Stretching zero-point energy of iodoacetonitrile

Consider the 5 bonds of iodoacetonitrile (SMILES N#CCI), leaving out all other motion: 1 is C–I (2.192 Å, a = 1.44 Å⁻¹); 2 is C–C (1.448 Å, a = 1.85 Å⁻¹); 3 is C–N (1.159 Å, a = 2.15 Å⁻¹); 4 and 5 are C–H (1.097 Å, a = 1.94 Å⁻¹). With Δrᵢ a bond's extension and aᵢ its Morse parameter, let xᵢ = aᵢΔrᵢ ∈ ℝ, pᵢ = −i∂/∂xᵢ and yᵢ = 1 − exp(−xᵢ). Wilson's kinetic matrix and B3LYP/def2-SVP force constants, rounded and without couplings under 0.4%, give symmetric matrices g and f. In cm⁻¹, H = p·gp + y·fy, with

p·gp = 3.19p₁² + 9.62p₂² + 12.1p₃² + 68.2(p₄² + p₅²) − 2.9p₁p₂ − 2.2(p₁p₄ + p₁p₅) − 11p₂p₃ − 3.6(p₂p₄ + p₂p₅ + p₄p₅),
y·fy = 24900y₁² + 41100y₂² + 108000y₃² + 36400(y₄² + y₅²) + 4800y₁y₂ − 1400y₁y₃ + 350(y₁y₄ + y₁y₅) + 2700y₂y₃ + 1400(y₂y₄ + y₂y₅).

Bound its lowest eigenvalue E. All claims are about this model, not about experiment.

Bounds, including any figure marked "at least", are rounded outwards (lower ones down, upper ones up); within lower bounds, ε and d·η/2 are rounded up, and the bonds' energies down. The percentages below come from the printed numbers.

Uncoupled, each bond would be a Morse oscillator with energy √(gᵢᵢfᵢᵢ) − gᵢᵢ/4, in all 281.038 + 626.389 + 1140.129 + 2·1558.539 = 5164.634. Since |2gᵢⱼpᵢpⱼ| ≤ ε(gᵢᵢpᵢ² + gⱼⱼpⱼ²) for ε = |gᵢⱼ|/√(gᵢᵢgⱼⱼ), and likewise for f, paying for the cross terms leaves the shares (0.588, 0.086, 0.49, 0.827, 0.827) of the gᵢᵢ and (0.898, 0.865, 0.965, 0.975, 0.975) of the fᵢᵢ. So E ≥ 204.32 + 171.29 + 784.59 + 2·1400.7 = 3961.6, and with one quantum in bond 2 the next level is at least 4302.95.

Completing a square with any vector field F(x) gives p·gp ≥ div F − F·g⁻¹F. Take F = N(y − η) for a matrix N with diagonal d, so that div F = Σdᵢ(1 − yᵢ), and put η = f⁻¹d/2. What remains is a quadratic form, and

E ≥ tr N − d·η/2 whenever f − Nᵀg⁻¹N ⪰ 0.

For N = diag(159.8, 293.9, 807.5, 1470.8, 1470.8) that matrix has the pivots 15900, 27300, 21500, 2750, 3.89, and E ≥ 4202.8 − 31.74. The choice N = √(gf) makes the matrix vanish. Its trace is half the sum of the harmonic frequencies 526.6, 1036.9, 2380.2, 3109.0, 3192.5, which before their rounding is at least 5122.59. It has d = (270.99, 581.02, 1121.05, 1574.76, 1574.76) and η = (0.00472, 0.00589, 0.00515, 0.0215, 0.0215), whose unrounded values give d·η/2 ≤ 39.09.

From above, take the product of exp(−bᵢ(1 − mᵢ)xᵢ + bᵢyᵢ), with b = (88.35, 65.36, 94.48, 23.1, 23.1) and means ⟨y⟩ = m = (0.00488, 0.00646, 0.00524, 0.0215, 0.0215). Its energy is 2562.74 (kinetic) + 2563.04 (variances) + 39.59 (m·fm). Ritz's method multiplies it by polynomials in y. Each distance below is to the best opposite bound, 5083.50 or 5083.71, relative to the anharmonic correction 39.09.

method | bound | distance | time
N diagonal | ≥ 4171.06 | 2330% | 20 ms
N on bonds that meet (19 entries) | ≥ 5055.7 | 72% | 30 ms
N full (25 entries) | ≥ 5083.50 | 0.54% | 8 ms
degree 0 (1 function) | ≤ 5165.4 | 210% | 40 ms
degree 2 (21 functions) | ≤ 5089.2 | 15% | 40 ms
degree 4 (126 functions) | ≤ 5084.14 | 1.6% | 50 ms
degree 6 (462 functions) | ≤ 5083.75 | 0.64% | 60 ms
degree 8 (1287 functions) | ≤ 5083.71 | 0.54% | 80 ms

Temple's inequality cannot start, since 4302.95 is 781 below the trial energy. So 5083.50 ≤ E ≤ 5083.71 for iodoacetonitrile, and the uncoupled value is too high by at least 80.

Forcing some entries of N to zero, and maximizing its trace again, shows what the 5 kinds of pair with the largest |NᵢⱼNⱼᵢ| are worth; the loss is the fall in the lower bound. Couplings are relative to the geometric mean of the diagonal, and the correlation of the y's is the Ritz state's.

pairs | bonds | in g | in f | correlation | loss
(2,3) | C–C, C–N | −0.510 | 0.020 | −0.273 | 430
(1,2) | C–I, C–C | −0.262 | 0.075 | −0.176 | 83
(4,5) | C–H, C–H | −0.026 | 0 | −0.013 | 41
(2,4) (2,5) | C–C, C–H | −0.070 | 0.018 | −0.042 | 45
(1,3) | C–I, C–N | 0 | −0.013 | −0.007 | 27

For other masses, recalculate the full N, and the Ritz value at degree 8 with b and m adapted to the new g. A deuteron on bond 4 makes g₄₄ = 36.75 and 4670.02 ≤ E ≤ 4670.23.

Gaps and ratios use the printed bounds unless stated. Intermediate decimals and uncertified values are each rounded from full precision. The final lower bound is that of the full N, kept to eight decimals.